NH₃⁹⁺ as a puckered square: a lower bound from the local energy of a combination of Slater functions

An electron moves around these fixed nuclei, with positions (x, y, z) in bohr:
  1: charge 7 at (0.004, 0, 0.001)
  2: charge 1 at (−0.321, 0.325, −0.211)
  3: charge 1 at (−0.321, −0.325, −0.211)
  4: charge 1 at (−0.646, 0, 0.001)
E is the ground-state energy. In atomic units, without the constant repulsion between the nuclei, H = −∇²/2 + V, where V is the sum over the nuclei of −(charge)/(distance from the nucleus). Write Δ for ∇².
A variational calculation with many Gaussians gives E ≈ −30.035 (computed). The task is to prove a lower bound without a basis set.

Terms that are alike share a coefficient, and are written as sums:
  Σ is over all the nuclei
  Σ_A is over nucleus 1
  Σ_C is over nucleus 4
  Σ_K is over the pairs (1, 2) and (1, 3), 0.51 apart
  Σ_M is over the pair (1, 4), 0.65 apart
  Σ_N is over the pair (2, 3), 0.65 apart
Inside a sum, a is the electron's distance from the first nucleus and b from the second. So |∇a| = 1 and Δa = 2/a, and c = ∇a·∇b is the cosine of the angle between the directions to the two nuclei. Also r² = x² + y² + z².

For a positive function P, which may have cusps but no kink across a surface, the local energy of φ = P is
  W = Hφ/φ = V − ΔP/(2P).
For any state ψ, integration by parts gives ⟨ψ|H − W|ψ⟩ = ∫|∇ψ − ψ∇φ/φ|²/2 ≥ 0, so E ≥ inf W (Barta's inequality). If P is a linear combination of fixed functions, W ≥ a given bound is one linear constraint on the coefficients for each point, so the best bound comes from linear programs, and needs no integrals. Only a few constraints are active. Adding a multiple of f to P changes W at the rate ((V − W)f − Δf/2)/P. The sum of these rates, weighted by the active constraints' Lagrange multipliers, is the rate at which the best bound starts to change, so it gives the coefficient's sign. The exception is an f that outgrows P far away, as a negative coefficient would then make P negative. Limits are for ε → 0⁺. Where W diverges, the constraint is that its leading coefficient is not negative, and the rates are those of that coefficient. The rates use the printed coefficients. Multipliers and optimized values are only computed. The multipliers add up to 1, apart from those where W diverges, and negligible ones are left out. “Proved” means that P > 0 and W ≥ the bound were verified for all configurations by interval arithmetic on boxes, with 1/r as a coordinate far away, and with each pole bounded through its coefficient. Proved bounds are rounded down, and the gaps and their percentages come from the bounds and E as printed.

Far away, W tends to −k²/2 if P falls off as exp(−kr), so the bound can only approach E if k ≤ √(−2E) ≈ 7.75. Start with equal orbitals on all the nuclei, P = Σ(exp(−7a)). At a nucleus, W has a pole with coefficient 7/P minus the charge. For one nucleus of each kind:
  nucleus 1: P ≈ 1.068, coefficient −0.446
  nucleus 2: P ≈ 1.068, coefficient 5.554
  nucleus 4: P ≈ 1.068, coefficient 5.554
A negative pole leaves W unbounded below, so this gives no bound.

Each new term comes from a scan of simple ones, with exponents and constants sized from the variational calculation. Every candidate in turn is added, with all the coefficients roughly optimized, and is set aside if that fails or makes them very large. One of the rest is picked by how close its bound comes to the computed E, with a penalty for a long formula. The other candidates shown are sampled afterwards, favouring those that gain, but leaving out any that beat it or nearly tie. Pairs of the candidates shown are tried too, though some may be skipped. A pair is kept only if it looks clearly better than those tried that include the term picked and have no tiny coefficient. The search also tries dropping a term that it added earlier. These tries are reported only when they are adopted.

Round 1. About 140 candidates are tried for a term βf, including these:
  f = Σ_A(exp(−7a)/(0.5 + a)), Δf = Σ_A((−14/(a(0.5 + a)) + 49/(0.5 + a) − 2/(a(0.5 + a)²) + 14/(0.5 + a)² + 2/(0.5 + a)³) exp(−7a)).
  f = Σ_N(exp(−7a − 3.5b) + exp(−3.5a − 7b)), Δf = Σ_N((−14/a − 7/b + 61.25 + 49c) exp(−7a − 3.5b) + (−7/a − 14/b + 61.25 + 49c) exp(−3.5a − 7b)).
  f = Σ_M((a + b) exp(−3.5a − 3.5b)), Δf = Σ_M((2/a − 7(a + b)/a + 2/b − 7(a + b)/b − 14(1 + c) + 24.5(1 + c)(a + b)) exp(−3.5a − 3.5b)). It outgrows P far away, so β ≥ 0.
  f = Σ_K(exp(−3.5a − 3.5b)), Δf = Σ_K((−7/a − 7/b + 24.5(1 + c)) exp(−3.5a − 3.5b)).
With all the coefficients optimized again:
  f | best β | bound
  Σ_A(exp(−7a)/(0.5 + a)) | 2.3 | −38
  Σ_N(exp(−7a − 3.5b) + exp(−3.5a − 7b)) | no bound
  Σ_M((a + b) exp(−3.5a − 3.5b)) | no bound
  Σ_K(exp(−3.5a − 3.5b)) | −0.40 | −45
Keep Σ_A(exp(−7a)/(0.5 + a)), so that P = Σ(exp(−7a)) + β Σ_A(exp(−7a)/(0.5 + a)).
With β = 2, E ≥ −38 is proved, which leaves a gap of 8.0 to the computed E.
At the optimum, the active constraint is:
  (1) (−0.22, 0, −0.08), 0.24 from nucleus 1: multiplier 1

Round 2. About 140 candidates are tried for a term γf, including these:
  f = z exp(−10√(0.03 + r²)), Δf = (100r²z/(0.03 + r²) + 10r²z/((0.03 + r²)√(0.03 + r²)) − 50z/√(0.03 + r²)) exp(−10√(0.03 + r²)).
  f = exp(−7√(0.03 + r²)), Δf = (49r²/(0.03 + r²) + 7r²/((0.03 + r²)√(0.03 + r²)) − 21/√(0.03 + r²)) exp(−7√(0.03 + r²)).
  f = Σ_M(b² exp(−7a)), Δf = Σ_M((6 − 14b²/a + 49b² − 28bc) exp(−7a)). It outgrows P far away, so γ ≥ 0.
  f = Σ_K(b² exp(−7a)), Δf = Σ_K((6 − 14b²/a + 49b² − 28bc) exp(−7a)). It outgrows P far away, so γ ≥ 0.
With all the coefficients optimized again:
  f | rate at (1) | best γ | bound
  z exp(−10√(0.03 + r²)) | −0.21 | −2.5 | −37.7
  exp(−7√(0.03 + r²)) | 1.9 | 11 | −33.6
  Σ_M(b² exp(−7a)) | −1.5 | no gain (meaning under about 1% of what is left to gain)
  Σ_K(b² exp(−7a)) | −1.8 | no gain
Keep exp(−7√(0.03 + r²)), so that P = Σ(exp(−7a)) + β Σ_A(exp(−7a)/(0.5 + a)) + γ exp(−7√(0.03 + r²)).
With γ = 10 and β = 6, E ≥ −33.7 is proved, which leaves a gap of 3.7.

Round 3. So far k = 7. Try other values in P = Σ(exp(−ka)) + β Σ_A(exp(−ka)/(0.5 + a)) + γ exp(−k√(0.03 + r²)), optimizing the coefficients for each:
  k = 5.5: −32.6
  k = 6.2: set aside (meaning that the optimization failed, or made a coefficient far larger)
  k = 6.7: set aside
  k = 7: −33.6
  k = 7.2: −34.0
  k = 7.7: −35.4
Keep k = 5.5, so that P = Σ(exp(−5.5a)) + β Σ_A(exp(−5.5a)/(0.5 + a)) + γ exp(−5.5√(0.03 + r²)).
With γ = 6 and β = 40, E ≥ −32.7 is proved, which leaves a gap of 2.7.
At the optimum, the active constraints are:
  (1) (−0.11, 0, −0.05), 0.12 from nucleus 1: multiplier 0.93
  (2) (−0.26, 0.24, −0.16), 0.12 from nucleus 2: multiplier 0.07

Round 4. About 140 candidates are tried for a term δf, including these:
  f = x exp(−5.5√(0.03 + r²))/(0.03 + r²), Δf = (−27.5x/((0.03 + r²)√(0.03 + r²)) − 10x/(0.03 + r²)² + 30.25r²x/(0.03 + r²)² + 27.5r²x/((0.03 + r²)²√(0.03 + r²)) + 8r²x/(0.03 + r²)³) exp(−5.5√(0.03 + r²)).
  f = Σ_C(exp(−5.5a)), Δf = Σ_C((30.25 − 11/a) exp(−5.5a)).
  f = Σ_K((a − b)² exp(−2.75a − 2.75b)), Δf = Σ_K((4(a − b)/a − 5.5(a − b)²/a − 4(a − b)/b − 5.5(a − b)²/b + 4(1 − c) + 15.125(1 + c)(a − b)²) exp(−2.75a − 2.75b)).
  f = Σ_M(b exp(−5.5a)), Δf = Σ_M((2/b − 11b/a + 30.25b − 11c) exp(−5.5a)). It outgrows P far away, so δ ≥ 0.
With all the coefficients optimized again:
  f | rates at (1), (2) | weighted sum | best δ | bound
  x exp(−5.5√(0.03 + r²))/(0.03 + r²) | −2.0, −0.081 | −1.9 | −0.33 | −32.00
  Σ_C(exp(−5.5a)) | −0.052, −0.020 | −0.050 | −0.66 | −32.53
  Σ_K((a − b)² exp(−2.75a − 2.75b)) | −0.0038, 0.061 | 0.00074 | no gain
  Σ_M(b exp(−5.5a)) | −0.10, −0.039 | −0.096 | no gain
Keep x exp(−5.5√(0.03 + r²))/(0.03 + r²), so that P = Σ(exp(−5.5a)) + β Σ_A(exp(−5.5a)/(0.5 + a)) + γ exp(−5.5√(0.03 + r²)) + δx exp(−5.5√(0.03 + r²))/(0.03 + r²).
With δ = −0.3, γ = 4 and β = 30, E ≥ −32.02 is proved, which leaves a gap of 2.0.
At the optimum, the active constraints are:
  (1) (−0.23, 0.14, −0.12), 0.23 from nucleus 2: multiplier 0.56
  (2) (0.03, 0, −0.09), 0.095 from nucleus 1: multiplier 0.44

Round 5. About 140 candidates are tried for a term ηf, including these:
  f = y² exp(−5.5√(0.1 + r²))/(0.1 + r²), Δf = (2/(0.1 + r²) − 38.5y²/((0.1 + r²)√(0.1 + r²)) − 14y²/(0.1 + r²)² + 30.25r²y²/(0.1 + r²)² + 27.5r²y²/((0.1 + r²)²√(0.1 + r²)) + 8r²y²/(0.1 + r²)³) exp(−5.5√(0.1 + r²)).
  f = Σ_M((b² − a²) exp(−10b)), Δf = Σ_M((20a²/b − 60b − 100a² + 40ac + 100b²) exp(−10b)).
  f = z² exp(−5.5√(0.1 + r²))/(0.1 + r²), Δf = (2/(0.1 + r²) − 38.5z²/((0.1 + r²)√(0.1 + r²)) − 14z²/(0.1 + r²)² + 30.25r²z²/(0.1 + r²)² + 27.5r²z²/((0.1 + r²)²√(0.1 + r²)) + 8r²z²/(0.1 + r²)³) exp(−5.5√(0.1 + r²)).
  f = x exp(−5.5√(0.1 + r²))/(0.1 + r²), Δf = (−27.5x/((0.1 + r²)√(0.1 + r²)) − 10x/(0.1 + r²)² + 30.25r²x/(0.1 + r²)² + 27.5r²x/((0.1 + r²)²√(0.1 + r²)) + 8r²x/(0.1 + r²)³) exp(−5.5√(0.1 + r²)).
  f = Σ_K((a − b) exp(−5.5a)), Δf = Σ_K((2/a − 2/b − 22 + 11b/a + 30.25a − 30.25b + 11c) exp(−5.5a)).
  f = Σ_M(exp(−1.1a − 4.4b)), Δf = Σ_M((−2.2/a − 8.8/b + 1.21(17 + 8c)) exp(−1.1a − 4.4b)).
  f = Σ_N((a² − b²) exp(−10a) + (b² − a²) exp(−10b)), Δf = Σ_N((−60a + 20b²/a + 100a² − 100b² + 40bc) exp(−10a) + (20a²/b − 60b − 100a² + 40ac + 100b²) exp(−10b)).
With all the coefficients optimized again:
  f | rates at (1), (2) | weighted sum | best η | bound
  y² exp(−5.5√(0.1 + r²))/(0.1 + r²) | −0.0011, −0.047 | −0.021 | −3.6 | −31.94
  Σ_M((b² − a²) exp(−10b)) | 0.010, −0.00085 | 0.0052 | no gain
  z² exp(−5.5√(0.1 + r²))/(0.1 + r²) | −0.016, −0.021 | −0.018 | −6.4 | −31.93
  x exp(−5.5√(0.1 + r²))/(0.1 + r²) | −0.35, 0.045 | −0.18 | −4.2 | −31.74
  Σ_K((a − b) exp(−5.5a)) | 0.31, −0.038 | 0.16 | 6.3 | −31.65
  Σ_M(exp(−1.1a − 4.4b)) | 0.058, −0.058 | 0.0070 | no gain
  Σ_N((a² − b²) exp(−10a) + (b² − a²) exp(−10b)) | 0.15, 0.0039 | 0.086 | 0.54 | −31.96
Keep Σ_K((a − b) exp(−5.5a)), so that P = Σ(exp(−5.5a)) + β Σ_A(exp(−5.5a)/(0.5 + a)) + γ exp(−5.5√(0.03 + r²)) + δx exp(−5.5√(0.03 + r²))/(0.03 + r²) + η Σ_K((a − b) exp(−5.5a)).
With η = 6, δ = −0.2, γ = 4 and β = 52, E ≥ −31.69 is proved, which leaves a gap of 1.7.
At the optimum, the active constraints are:
  (1) (−0.13, 0, −0.06), 0.15 from nucleus 1: multiplier 0.51
  (2) (0.11, 0, 0), 0.11 from nucleus 1: multiplier 0.45
  (3) (−0.27, 0.26, −0.17), 0.092 from nucleus 2: multiplier 0.04

Round 6. About 140 candidates are tried for a term ζf, including these:
  f = Σ_A(exp(−20a)), Δf = Σ_A((400 − 40/a) exp(−20a)).
  f = Σ_K((b² − a²) exp(−20b)), Δf = Σ_K((40a²/b − 120b − 400a² + 80ac + 400b²) exp(−20b)).
  f = Σ_M((a² − b²) exp(−10a)), Δf = Σ_M((−60a + 20b²/a + 100a² − 100b² + 40bc) exp(−10a)).
  f = Σ_C(exp(−5.5a)).
Two more from the sample are left out, because their weighted sums of rates are unreliable.
With all the coefficients optimized again:
  f | rates at (1), (2), (3) | weighted sum | best ζ | bound
  Σ_A(exp(−20a)) | −0.13, −0.13, −0.0054 | −0.13 | −2.9 | −31.36
  Σ_K((b² − a²) exp(−20b)) | −0.000084, −0.000018, 0.39 | 0.016 | no gain
  Σ_M((a² − b²) exp(−10a)) | 0.082, −0.12, 0.023 | −0.011 | −14 | −31.56
  Σ_C(exp(−5.5a)) | −0.043, −0.016, −0.039 | −0.031 | no gain
Keep Σ_A(exp(−20a)), so that P = Σ(exp(−5.5a)) + β Σ_A(exp(−5.5a)/(0.5 + a)) + γ exp(−5.5√(0.03 + r²)) + δx exp(−5.5√(0.03 + r²))/(0.03 + r²) + η Σ_K((a − b) exp(−5.5a)) + ζ Σ_A(exp(−20a)).
With ζ = −2.9, η = 6, δ = −0.2, γ = 3.5 and β = 53, E ≥ −31.4 is proved, which leaves a gap of 1.4.
At the optimum, the active constraints are:
  (1) (−0.18, 0, −0.07), 0.20 from nucleus 1: multiplier 0.55
  (2) (0.08, 0, 0.01), 0.077 from nucleus 1: multiplier 0.4
  (3) (−0.26, 0.24, −0.16), 0.12 from nucleus 2: multiplier 0.05
  (4) (0.004 + ε, 0, 0.001), on nucleus 1: the coefficient of 1/ε in W, multiplier 0.41

Round 7. About 130 candidates are tried for a term κf, including these:
  f = Σ_M((b − a) exp(−5.5b)), Δf = Σ_M((−2/a + 2/b − 22 + 11a/b − 30.25a + 30.25b + 11c) exp(−5.5b)).
  f = x exp(−5.5√(0.1 + r²))/(0.1 + r²).
  f = exp(−10√(0.1 + r²)), Δf = (100r²/(0.1 + r²) + 10r²/((0.1 + r²)√(0.1 + r²)) − 30/√(0.1 + r²)) exp(−10√(0.1 + r²)).
With all the coefficients optimized again:
  f | rates at (1), (2), (3), (4) | weighted sum | best κ | bound
  Σ_M((b − a) exp(−5.5b)) | 0.026, −0.011, 0.055, −0.0010 | 0.012 | no gain
  x exp(−5.5√(0.1 + r²))/(0.1 + r²) | −0.26, 0.039, −0.11, −0.00049 | −0.13 | −2.7 | −31.17
  exp(−10√(0.1 + r²)) | 0.0109, −0.0153, −0.00415, −0.00298 | −0.0016 | no gain
Keep x exp(−5.5√(0.1 + r²))/(0.1 + r²), so that P = Σ(exp(−5.5a)) + β Σ_A(exp(−5.5a)/(0.5 + a)) + γ exp(−5.5√(0.03 + r²)) + δx exp(−5.5√(0.03 + r²))/(0.03 + r²) + η Σ_K((a − b) exp(−5.5a)) + ζ Σ_A(exp(−20a)) + κx exp(−5.5√(0.1 + r²))/(0.1 + r²).
With κ = −3, ζ = −2.8, η = 4, δ = −0.04, γ = 2 and β = 46.2, E ≥ −31.19 is proved, which leaves a gap of 1.2.
At the optimum, the active constraints are:
  (1) (−0.08, 0, −0.08), 0.12 from nucleus 1: multiplier 0.51
  (2) (0.12, 0, −0.04), 0.12 from nucleus 1: multiplier 0.39
  (3) (−0.25, 0.22, −0.15), 0.14 from nucleus 2: multiplier 0.1
  (4) (0.004 + ε, 0, 0.001), on nucleus 1: the coefficient of 1/ε in W, multiplier 0.96

Round 8. The term x exp(−5.5√(0.03 + r²))/(0.03 + r²) now adds little, as the others alone can reach −31.18.
Drop it, so that P = Σ(exp(−5.5a)) + β Σ_A(exp(−5.5a)/(0.5 + a)) + γ exp(−5.5√(0.03 + r²)) + η Σ_K((a − b) exp(−5.5a)) + ζ Σ_A(exp(−20a)) + κx exp(−5.5√(0.1 + r²))/(0.1 + r²).
With κ = −3.6, ζ = −3, η = 4.6, γ = 2.4 and β = 50.1, E ≥ −31.22 is proved, which leaves a gap of 1.2.
At the optimum, the active constraints are:
  (1) (−0.08, 0, −0.07), 0.11 from nucleus 1: multiplier 0.59
  (2) (0.14, 0, −0.04), 0.14 from nucleus 1: multiplier 0.33
  (3) (−0.26, 0.23, −0.16), 0.12 from nucleus 2: multiplier 0.08
  (4) (0.004 + ε, 0, 0.001), on nucleus 1: the coefficient of 1/ε in W, multiplier 0.95

Round 9. About 130 candidates are tried for a term δf, including these:
  f = Σ_M(ab exp(−2.75a − 2.75b)), Δf = Σ_M((2a/b + 2b/a − 5.5a(2 + c) − 5.5b(2 + c) + 2c + 15.125ab(1 + c)) exp(−2.75a − 2.75b)). It outgrows P far away, so δ ≥ 0.
  f = Σ_M(b² exp(−5.5a)), Δf = Σ_M((6 − 11b²/a + 30.25b² − 22bc) exp(−5.5a)). It outgrows P far away, so δ ≥ 0.
  f = x exp(−5.5√(0.03 + r²))/(0.03 + r²).
  f = Σ_A(a² exp(−10a)), Δf = Σ_A((6 − 60a + 100a²) exp(−10a)).
The rates are left out, because not all their weighted sums are reliable.
With all the coefficients optimized again:
  f | best δ | bound
  Σ_M(ab exp(−2.75a − 2.75b)) | 0.061 | −31.07
  Σ_M(b² exp(−5.5a)) | 0.012 | −31.07
  x exp(−5.5√(0.03 + r²))/(0.03 + r²) | no gain
  Σ_A(a² exp(−10a)) | −210 | −31.00
Keep Σ_A(a² exp(−10a)), so that P = Σ(exp(−5.5a)) + β Σ_A(exp(−5.5a)/(0.5 + a)) + γ exp(−5.5√(0.03 + r²)) + η Σ_K((a − b) exp(−5.5a)) + ζ Σ_A(exp(−20a)) + κx exp(−5.5√(0.1 + r²))/(0.1 + r²) + δ Σ_A(a² exp(−10a)).
With δ = −200, κ = −2, ζ = −0.7, η = 8, γ = 14 and β = 53.3, E ≥ −31.02 is proved, which leaves a gap of 0.99.

In all, P = Σ(exp(−5.5a)) + 53.3 Σ_A(exp(−5.5a)/(0.5 + a)) + 14 exp(−5.5√(0.03 + r²)) + 8 Σ_K((a − b) exp(−5.5a)) − 0.7 Σ_A(exp(−20a)) − 2x exp(−5.5√(0.1 + r²))/(0.1 + r²) − 200 Σ_A(a² exp(−10a))
gives E ≥ −31.02. The gap is 3.3% of the binding energy, −E.